A gap from dropping squares of the density: 5 electrons in 5 orbitals of the thioformyl radical with its S–C–H angle at 145°

The thioformyl radical (CHS, SMILES [CH]=S), with its S–C–H angle set to 145°. It lies in the xy plane. Bond lengths in Å: C–S 1.56. We keep 5 electrons in 5 localized ROHF/def2-SVP orbitals of the doublet, and freeze the other 18. Filled in the mean field: 1 = σ(C–S), 2 = πz(C–S). Half filled: 3 = π*(C–S). Empty: 4 = πz*(C–S), 5 = σ*(C–S).
H = Σ h_pq E_pq + ½ Σ (pq|rs) (E_pq E_rs − δ_qr E_ps), where E_pq = a†_p↑ a_q↑ + a†_p↓ a_q↓. It is defined by these rounded integrals, in millihartree, with h_pq = h_qp and (pq|rs) = (qp|rs) = (rs|pq). Any others are small, and are set to zero.
h11 = −2936, h22 = −2065, h33 = −1903, h44 = −1901, h55 = −1733, h13 = 23, h15 = −133, h24 = −138, h35 = −25
(11|11) = 703, (11|22) = 463, (11|33) = 440, (11|44) = 471, (11|55) = 576, (22|22) = 417, (22|33) = 352, (22|44) = 404, (22|55) = 428, (33|33) = 471, (33|44) = 419, (33|55) = 414, (44|44) = 470, (44|55) = 447, (55|55) = 533
(12|12) = 57, (13|13) = 26, (14|14) = 26, (15|15) = 117, (23|23) = 11, (24|24) = 113, (25|25) = 26, (34|34) = 24, (35|35) = 26, (45|45) = 32
(11|13) = −22, (11|15) = 63, (11|24) = 49, (11|35) = 10, (22|13) = −11, (22|24) = −10, (22|35) = 10, (33|13) = 23, (33|15) = 68, (33|24) = 73, (33|35) = −1, (44|13) = 3, (44|15) = 64, (44|24) = 68, (44|35) = −3, (55|13) = −18, (55|15) = 43, (55|24) = 23, (55|35) = 5
(12|14) = 19, (12|23) = 2, (12|25) = −8, (12|34) = 11, (12|45) = 37, (13|15) = 12, (13|24) = 14, (13|35) = 12, (14|23) = 6, (14|25) = 19, (14|34) = 10, (14|45) = 18, (15|24) = 86, (15|35) = −16, (23|25) = 4, (23|34) = 9, (23|45) = 1, (24|35) = −15, (25|34) = 1, (34|45) = 7

The aim is a proved window on the lowest doublet level of one symmetry, with a gap that comes from an operator below H whose levels can be written down. The exact low levels and their states were computed first, by diagonalization. No proof relies on them, but they were used to pose the problem, and help to choose the symmetry, where to start, which bounds to try or keep and when to stop. A ket such as |2udu0⟩ is the normalized, spin-adapted configuration with those occupations n1, n2, …, where u and d are single electrons that raise and lower the running spin by ½ (Condon–Shortley phases, creators in orbital order). Numbers are shown rounded, so 0.00 need not be exactly zero, and bounds are rounded outwards. Any number whose inputs aren't all shown comes from unrounded values, and a list of the lowest or largest may stop within a tie.

Setting up
Every term of H conserves the parity of n2 + n4. E₁ ≤ E₂ ≤ … are the levels of H on the 39 doublet configurations of 5 electrons with n2 + n4 even.
Measure energies from ⟨22u00|H|22u00⟩ = 2h11 + 2h22 + h33 + (11|11) + (22|22) + 4(11|22) + 2(11|33) + 2(22|33) − 2(12|12) − (13|13) − (23|23) = −2·2936 − 2·2065 − 1903 + 703 + 417 + 4·463 + 2·440 + 2·352 − 2·57 − 26 − 11 = −7500. The mean field of |22u00⟩, F_pq = h_pq + Σ_r n_r [(pq|rr) − ½(pr|rq)], has F11 = −937, F22 = −432.5, F33 = −120.5, F44 = 117, F55 = 533 and F13 = −11.5, with the rest at most 1.5 in size.
The lowest diagonal energies:
  |22u00⟩ at 0
  ⟨2udu0|H|2udu0⟩ = F44 − F22 − (22|44) + 1.5(23|23) + ½(24|24) = 117 + 432.5 − 404 + 1.5·11 + ½·113 = 218.5 (πz → πz*)
  ⟨2uud0|H|2uud0⟩ = F44 − F22 − (22|44) − ½(23|23) + 1.5(24|24) + (34|34) = 117 + 432.5 − 404 − ½·11 + 1.5·113 + 24 = 333.5
  ⟨2200u|H|2200u⟩ = F55 − F33 + ½(33|33) − (33|55) + ½(35|35) = 533 + 120.5 + ½·471 − 414 + ½·26 = 488 (π* → σ*)
  |20u20⟩ at 596

A trial state for E₁
Let ψ be the normalized lowest state in a trial space of selected configurations, with the mean μ (an upper bound), the residual r = (H − μ)ψ and the variance σ² = |r|². Select |22u00⟩. Then μ = 0.0 and σ² = 53900. Adding a configuration f, with residual r and Δ = H_ff − μ, should lower μ by the second-order gain √(Δ²/4 + r²) − Δ/2 ≈ r²/Δ. Each addition cancels its share of σ², but brings new residuals.
Candidates to add:
  |20u20⟩ (πz² → πz*²): r = 113, Δ = 596, gain 21, share 24%
  |uuudd⟩ (σ πz → πz* σ*): r = 95, Δ = 1361, gain 6.6, share 17%
  |uuddu⟩: r = 58, Δ = 1282.5, gain 2.6, share 6%
  |uduud⟩: r = −91, Δ = 1278.5, gain 6.4, share 15%
  |ududu⟩: r = 52.5, Δ = 1268.5, gain 2.2, share 5%
  |02u02⟩ (σ² → σ*²): r = 117, Δ = 2106, gain 6.5, share 25%
Add all but |uuddu⟩ and |ududu⟩, the best four of these for μ. Then μ = −35.17 and σ² = 9020. If the first level is E and the second is at least β > μ, then ⟨(H − E)(H − β)⟩ ≥ 0 gives Temple's bound E ≥ μ − σ²/(β − μ), whose last term is the loss.

Dropping every square
For any occupations ν, put ρ_pp = n_p − ν_p and, for p < q, ρ_pq = E_pq + E_qp. With a and b running over these pairs, H = c + Σ u_a ρ_a + W, where W = ½ Σ (a|b) ρ_a ρ_b and u_pq = h_pq + Σ_r [ν_r (pq|rr) − ½(pr|rq)]. Any part of W with a positive definite matrix is a sum of squares and can be dropped, as in Onsager's argument.
Take ν from |22u00⟩, so that u_pq = F_pq + ½ Σ_r (ν_r − 1)(pr|rq):
  u11 = −937 + ½(703 + 57 − 26 − 117) = −628.5
  u22 = −432.5 + ½(57 + 417 − 113 − 26) = −265
  u33 = −120.5 + ½(26 + 11 − 24 − 26) = −127
  u44 = 117 + ½(26 + 113 − 470 − 32) = −64.5
  u55 = 533 + ½(117 + 26 − 32 − 533) = 322
  u24 = −0.5 + ½(19 − 10 − 68) = −30
  u13 = −18.5, u15 = −3, u35 = 0.5
There W has the mean ½ Σ (pq|pq)⟨ρ_pq²⟩ = ½·26 + 26 + 117 + ½·11 + 113 + 26 + ½·24 + ½·26 = 325.5, so c = −325.5. The rounded matrix (a|b) is positive definite, by an exact check, once 0.5 is added to each (pq|pq) with p < q. As ρ_pq² ≤ 4, this shows that W ≥ −½·0.5·4·10 = −10. That leaves the one-electron operator 1578.5 + Σ u_pq E_pq. Rotating the orbitals within each symmetry to diagonalize u turns its diagonal into −629.2, −269.4, −126.3, −60.1 and 322.0. The lowest fillings in this sector:
  22100, one doublet: 1578.5 − 2·629.2 − 2·269.4 − 126.3 = −345.0
  21110, two doublets: −345.0 + 269.4 − 60.1 = −135.7
  20120, one doublet: −345.0 + 2·269.4 − 2·60.1 = 73.6
So E₁ ≥ −345 and E₂ ≥ −136. With β = −136, which isn't above μ, there's no bound yet.

Keeping the Coulomb terms
For a diagonal bound, keep back C = ½κ Σ (pp|qq) ρ_pp ρ_qq − ½η Σ ρ_pp² from W, and borrow ½ε ρ_pq² for each p < q, with ε large enough that the rest is positive definite given Σ ρ_pp = 0. Since ρ_pq is at most m = 2 − |n_p + n_q − 2| in size, H is at least the diagonal B = c + Σ u_pp ρ_pp + C − Σ |u_pq| m − ½ε Σ m². Scan 21 pairs of κ and η. With β for level 2 of B, these rows have the best pair and some others:
  κ = 0 and η = 0: ε = 0.5, β = −215.5
  κ = 0.5 and η = 0: ε = 118, β = −1592
  κ = 0.8 and η = 0: ε = 593.5, β = −11074.5
  κ = 1 and η = 5: ε = 1456.5, β = −28326
  κ = 1 and η = 10: ε = 630.5, β = −11816
  κ = 1 and η = 20: ε = 220, β = −3626
  κ = 1 and η = 40: ε = 36, β = −606.5
With κ = 0 and η = 0, an exact check allows ε = 0.5, and B is lowest in this sector for these occupations:
  22100, one doublet: −325.5 + 0 + 0 − 85 − 5 = −415.5
  21110, two doublets: −325.5 + 200.5 + 0 − 85 − 5.5 = −215.5
  20120, one doublet: −325.5 + 401 + 0 − 85 − 5 = −14.5
So E₁ ≥ −416 and E₂ ≥ −216. With β = −216, which isn't above μ, there's no bound yet.

Giving the squares back to the lowest configurations
On |22u00⟩, |2uud0⟩, |2udu0⟩, |20u20⟩, |2200u⟩ and |u2200⟩, B is −415.5, −215.5, −215.5, −14.5, 18 and 88.5, whereas H_ff is 0, 333.5, 218.5, 596, 488 and 625. On the rest, B ≥ 217. Of four such sets of lowest configurations that were tried, this one best combines a wide gap with a small matrix.
Let i and j run over a model space, and on the span of the other configurations let H be at least a diagonal matrix with entries b_f > e. Completing the square in their amplitudes folds them into the effective Hamiltonian M_ij = H_ij − Σ_f H_if H_fj/(b_f − e) (Löwdin's partitioning). As H − e has no more negative eigenvalues than M − e, and M falls as e rises, level k is at least the lesser of e and M's k-th eigenvalue.
Fold into |22u00⟩, |2uud0⟩, |2udu0⟩, |20u20⟩, |2200u⟩ and |u2200⟩, with b_f = B_f and e = 150. This e is a round value near the best one, which was found numerically. The largest terms:
  |2u0du⟩: couplings −22, 12, 10, −22, −65, 0; H_ff = 815, b_f − e = 68
  |2002u⟩: couplings 0, 20, 9.9, −30, 113, 0; H_ff = 995, b_f − e = 269
  |u2u0d⟩: couplings −7.3, 92, 74, 0, 20, 0; H_ff = 1082.5, b_f − e = 365.5
  |uuudd⟩: couplings 95, −51, 0, 122, 0, 23; H_ff = 1361, b_f − e = 561.5
  |uduud⟩: couplings −91, 36, 55, −10, 0, −13; H_ff = 1278.5, b_f − e = 561.5
  |u0220⟩: couplings 0, 17, 1.4, −20, 0, 113; H_ff = 1295, b_f − e = 339.5
  |u0u2d⟩: couplings 0, 119.5, 58, −132, 0, 0; H_ff = 1663.5, b_f − e = 766.5
Then:
  M11 = 0 − 95²/561.5 − 91²/561.5 − 117²/1335.5 − … = −67
  M22 = 333.5 − 92²/365.5 − 119.5²/766.5 − 74²/365.5 − … = 245
  M33 = 218.5 − 74²/365.5 − 117²/1535.5 − 55²/561.5 − … = 171
  M44 = 596 − 122²/561.5 − 132²/766.5 − 74²/561.5 − … = 500
  M14 = 113 − 95·122/561.5 − 58·74/561.5 − 22·22/68 + … = 68
M's lower triangle:
  |22u00⟩: −67
  |2uud0⟩: 16, 245
  |2udu0⟩: 26, 39, 171
  |20u20⟩: 68, −47, −40, 500
  |2200u⟩: −17, 21, 13, −6, 353
  |u2200⟩: −1, −2, 16, 10, −8, 551
Its lowest eigenvalues are −81, 155, 249, 357 and 520. So E₂ ≥ 150. With β = 150, E₁ ≥ −35.17 − 9020/185 = −84.
Keeping squares within bonds was also tried, and gives β = −268 (computed), so it isn't used.

Improving the trial state for E₁
Candidates to add:
  |2uud0⟩: r = 0.166·89.4 − 0.982·4.9 + 0.063·36 + 0.043·51 = 14.5, Δ = 369, gain 0.57, share 2%
  |2udu0⟩: r = 0.17·64 + 0.982·9.9 + 0.063·55 = 24, Δ = 254, gain 2.2, share 6%
  |20u02⟩: r = 0.982·26 − 0.17·32 + 0.063·48 − 0.051·57 + … = 21.44, Δ = 1256, gain 0.37, share 5%
  |uudud⟩: r = 0.982·33.5 − 0.17·43 − 0.063·65 − 0.051·43 + … = 18.6, Δ = 1267, gain 0.27, share 4%
  |uuddu⟩: r = 0.982·58 − 0.17·74 − 0.051·74 − 0.063·45.5 + … = 36.3, Δ = 1318, gain 1.0, share 15%
  |ududu⟩: r = 0.982·52.5 − 0.043·64 − 0.17·6 − 0.063·5.2 + … = 47.2, Δ = 1304, gain 1.7, share 25%
  |u0u2d⟩ (σ πz² → πz*² σ*): r = 0.1665·132 + 0.063·66 + 0.043·54 = 28.5, Δ = 1699, gain 0.48, share 9%
  |02u20⟩: r = 0.982·26 − 0.17·57 + 0.063·48 − 0.051·32 + … = 18.5, Δ = 1484, gain 0.23, share 4%
  |00u22⟩ (σ² πz² → πz*² σ*²): r = −0.17·117 − 0.051·113 − 0.063·91 − 0.043·95 = −35, Δ = 2707, gain 0.45, share 14%
Add all but |2uud0⟩, |2udu0⟩ and |uudud⟩, the best six of these for the window. Then μ = −39.4 and σ² = 2650. So E₁ ≥ −39.38 − 2650/189.4 = −53.4. Choosing by gain gives μ = −40.9, σ² = 3270, E₁ ≥ −58.1. Choosing by share gives μ = −41.1, σ² = 2870, E₁ ≥ −56.2. From here, aim for a window of at most 1 on E₁.
The largest |r| are 22 on |2udu0⟩, 20 on |uudud⟩ and 18 on |2u0du⟩. Totals above each cut:
  above 20: two configurations, gain 2.2, share 34%
  above 10: 10 configurations, gain 3.9, share 92%
  above 3: 15 configurations, gain 4.2, share 99%
  above 1: 22 configurations, gain 4.2, share 99.93%
This step's goal is to bring the window on E₁ below 0.92. Of the cuts on |r| that were tried (20, 10, 5 and 3), take the highest that meets the goal. Add all above 5, and then any whose new residuals are above it, which takes the trial space from 11 to 26 configurations. Then μ = −43.63 and σ² = 83.4. So E₁ ≥ −43.627 − 83.4/194 = −44.06.

Result
So E₁ lies in [−44.06, −43.62], a window of 0.44. Diagonalization gives E₁ = −43.720 and E₂ = 165 (computed).
Temple's loss with each β, for the states with σ² = 9020 and 83.4:
  no squares kept, β = −136: no bound
  Coulomb terms, β = −216: no bound
  folding, β = 150: 49 and 0.43
  the exact E₂, β = 165: 45 and 0.40

A second case: 5 electrons in 4 orbitals of the thioformyl radical with its S–C–H angle at 145°

The thioformyl radical (CHS, SMILES [CH]=S), with its S–C–H angle set to 145°. Bond lengths in Å: C–S 1.56; C–H 1.08. We keep 5 electrons in 4 localized ROHF/def2-SVP orbitals of the doublet, and freeze the other 18. Filled in the mean field: 1 = σ(C–H), 2 = s(S). Half filled: 3 = π*(C–S). Empty: 4 = σ*(C–H).
Now H has these integrals:
h11 = −2300, h22 = −1977, h33 = −1740, h44 = −1349, h12 = 21, h13 = −9, h14 = −156, h23 = 9, h24 = 3, h34 = 9
(11|11) = 706, (11|22) = 202, (11|33) = 431, (11|44) = 642, (22|22) = 565, (22|33) = 298, (22|44) = 208, (33|33) = 471, (33|44) = 414, (44|44) = 644
(12|12) = 1, (13|13) = 45, (14|14) = 145, (23|23) = 30, (24|24) = 4, (34|34) = 31
(11|12) = 2, (11|13) = −28, (11|14) = 27, (11|23) = −1, (11|24) = −13, (11|34) = 37, (22|12) = −1, (22|13) = 2, (22|14) = 27, (22|23) = 2, (22|24) = 17, (22|34) = −33, (33|12) = −4, (33|13) = 34, (33|14) = 80, (33|23) = −9, (33|24) = 1, (33|34) = −4, (44|12) = 2, (44|13) = −34, (44|14) = −2, (44|23) = −2, (44|24) = −13, (44|34) = 33
(12|14) = −6, (12|34) = 3, (13|14) = 26, (13|23) = −6, (13|24) = 4, (13|34) = 10, (14|24) = 4, (14|34) = −31, (23|24) = −8, (24|34) = −2

The aim is a proved window on the lowest doublet level, with a gap that comes from an operator below H whose levels can be written down. Again the exact levels and states were used to pose the problem, and help to choose where to start, which bounds to try or keep and when to stop.

Setting up
E₁ ≤ E₂ ≤ … are the levels of H on the 20 doublet configurations of 5 electrons.
Measure energies from ⟨22u0|H|22u0⟩ = 2h11 + 2h22 + h33 + (11|11) + (22|22) + 4(11|22) + 2(11|33) + 2(22|33) − 2(12|12) − (13|13) − (23|23) = −2·2300 − 2·1977 − 1740 + 706 + 565 + 4·202 + 2·431 + 2·298 − 2 − 45 − 30 = −6834. The mean field of |22u0⟩ has F11 = −782.5, F22 = −726, F33 = −121.5, F44 = 600.5, F12 = 21 and F13 = −16, with the rest at most 4.5 in size.
The lowest diagonal energies:
  |22u0⟩ at 0
  ⟨u220|H|u220⟩ = F33 − F11 + ½(33|33) − (11|33) + ½(13|13) = −121.5 + 782.5 + ½·471 − 431 + ½·45 = 488 (σ → π*)
  ⟨2u20|H|2u20⟩ = F33 − F22 + ½(33|33) − (22|33) + ½(23|23) = −121.5 + 726 + ½·471 − 298 + ½·30 = 557 (s(S) → π*)
  |220u⟩ at 559

A trial state for E₁
Select |22u0⟩. Then μ = 0.0 and σ² = 22960.
Candidates to add:
  |u202⟩: r = 31, Δ = 1457, gain 0.66, share 4%
  |022u⟩: r = −26, Δ = 1428, gain 0.47, share 3%
  |02u2⟩ (σ² → σ*²): r = 145, Δ = 1838, gain 11, share 92%
Add |02u2⟩, the best one of these for μ. Then μ = −11.37 and σ² = 2300. Instead, |u202⟩ gives μ = −0.7, σ² = 22300; |022u⟩ gives μ = −0.5, σ² = 22400.

Dropping every square
Take ν from |22u0⟩, so that u_pq = F_pq + ½ Σ_r (ν_r − 1)(pr|rq):
  u11 = −782.5 + ½(706 + 1 − 145) = −501.5
  u22 = −726 + ½(1 + 565 − 4) = −445
  u33 = −121.5 + ½(45 + 30 − 31) = −99.5
  u44 = 600.5 + ½(145 + 4 − 644) = 353
  u12 = 19.5, u13 = −14.5, u14 = 14.5, u23 = 6.5, u24 = 13, u34 = −10.5
There W has the mean ½ Σ (pq|pq)⟨ρ_pq²⟩ = ½·45 + 145 + ½·30 + 4 + ½·31 = 202, so c = −202. The matrix (a|b) is positive definite, by an exact check, so W ≥ 0. That leaves the one-electron operator 1790.5 + Σ u_pq E_pq. Rotating the orbitals to diagonalize u turns its diagonal into −508.3, −439.3, −99.1 and 353.7. The lowest fillings in this sector:
  2210, one doublet: 1790.5 − 2·508.3 − 2·439.3 − 99.1 = −203.8
  2120, one doublet: −203.8 + 439.3 − 99.1 = 136.4
  1220, one doublet: −203.8 + 508.3 − 99.1 = 205.4
So E₁ ≥ −204 and E₂ ≥ 136. With β = 136, E₁ ≥ −11.37 − 2300/147.4 = −27.0.

Keeping squares within bonds
To keep more, split the orbitals into pieces, and keep back from W some squares within single pieces. Borrow ½ε ρ_pq² for each pair across pieces, with ε the least whole number that makes the rest positive definite given Σ ρ_pp = 0. For such a pair u ρ_pq − ½ε ρ_pq² ≥ −(|u| + ε) m, where m can be n_p + n_q, 2 or 4 − n_p − n_q, and we take these for ν_p + ν_q below, at and above 2. What remains is a sum of independent pieces, whose levels add.
The pieces are (1,4), orbital 2 and orbital 3. With nothing kept, ε = 0 and level 2 is β = 70, with one electron in orbital 2 and two electrons in orbital 3. Each round scans a grid of multiples for each square, and a grid of changes to all of them at once. Each row is the best of one scan.
Changing these multiples of squares, with any others as they were (a negative one is borrowed):
  35(ρ14 − 0.1(ρ44 − ρ11))²: ε = 3, β = 119
  −25(ρ11 + ρ44)²: ε = 0, β = 70
  50ρ22²: ε = 0, β = 119
  25ρ33²: ε = 1, β = 89
  25(ρ14 − 0.1(ρ44 − ρ11))², 10(ρ11 + ρ44)², 10ρ22² and 10ρ33²: ε = 1, β = 133
Keep 25(ρ14 − 0.1(ρ44 − ρ11))², 10(ρ11 + ρ44)², 10ρ22² and 10ρ33². Level 2 then has one electron in orbital 2 and two electrons in orbital 3.
Changing these multiples of squares:
  30(ρ14 − 0.1(ρ44 − ρ11))²: ε = 2, β = 136
  −10(ρ11 + ρ44)²: ε = 1, β = 133
  50ρ22²: ε = 1, β = 158
  25ρ33²: ε = 3, β = 136
  35(ρ14 − 0.1(ρ44 − ρ11))², 20(ρ11 + ρ44)², 20ρ22² and 20ρ33²: ε = 5, β = 147
Keep 50ρ22². Level 2 then has one electron in (1,4) and two electrons in orbital 3. Another round finds nothing worth keeping.
Keeping 25(ρ14 − 0.1(ρ44 − ρ11))² + 10(ρ11 + ρ44)² + 50ρ22² + 10ρ33², an exact check allows ε = 1. The pairs across pieces take c to −264.5 and the u_pp to −465.5, −417, −88 and 341.5. Each piece's levels, for 0, 1, 2, … electrons:
  (1,4): 972; 501, 1310; singlets 48, 908, 1670 and triplet 808; 377, 1186; 724
  orbital 2: 1034; 467; 0
  orbital 3: 98; 0; −78
The lowest sums that can be a doublet:
  nothing excited: −264.5 + 48.2 + 0 + 0 = −216.3
  one electron in (1,4) and two electrons in orbital 3: −264.5 + 500.7 + 0 − 78 = 158.2
  one electron in orbital 2 and two electrons in orbital 3: −264.5 + 48.2 + 467 − 78 = 172.7
So E₁ ≥ −217 and E₂ ≥ 158. With β = 158, E₁ ≥ −11.37 − 2300/169 = −25.0.
Keeping the Coulomb terms was also tried, and gives β = 114 in the best try (computed), so it isn't used. Treating the lowest few configurations exactly was also tried, and gives β = 465 in the best try (computed), but the simpler bounds above are kept.

Improving the trial state for E₁
Candidates to add:
  |u2ud⟩: r = −0.997·6.1 − 0.078·42 = −9.4, Δ = 978, gain 0.090, share 4%
  |u2du⟩: r = 0.997·10.6 − 0.078·9.9 = 9.8, Δ = 892, gain 0.11, share 4%
  |u202⟩ (σ π* → σ*²): r = 0.997·31 + 0.078·42 = 34.2, Δ = 1468, gain 0.80, share 51%
  |022u⟩ (σ² → π* σ*): r = −0.997·26 − 0.078·20 = −27.48, Δ = 1439, gain 0.52, share 33%
Add |u202⟩ and |022u⟩, the best two of these for the window. Then μ = −12.68 and σ² = 409. So E₁ ≥ −12.68 − 409/171 = −15.08. From here, aim for a window of at most 0.5 on E₁.
The largest |r| are 11 on |u2du⟩, 10 on |u2ud⟩ and 8.0 on |202u⟩. Totals above each cut:
  above 10: one configuration, gain 0.13, share 29%
  above 5: four configurations, gain 0.29, share 83%
  above 3: eight configurations, gain 0.34, share 98%
  above 0.5: 11 configurations, gain 0.35, share 99.9%
This step's goal is to bring the window on E₁ below 0.46. Of the cuts on |r| that were tried (10, 5 and 3), take the highest that meets the goal. Add all above 3, which takes the trial space from four to 12 configurations. Then μ = −13.063 and σ² = 10.8. So E₁ ≥ −13.063 − 10.8/171 = −13.127.

Result
So E₁ lies in [−13.127, −13.063], a window of 0.064. Diagonalization gives E₁ = −13.0714 and E₂ = 470 (computed).
Temple's loss with each β, for the states with σ² = 2300 and 10.8:
  no squares kept, β = 136: 16 and 0.072
  squares within bonds, β = 158: 14 and 0.063
  the exact E₂, β = 470: 4.8 and 0.022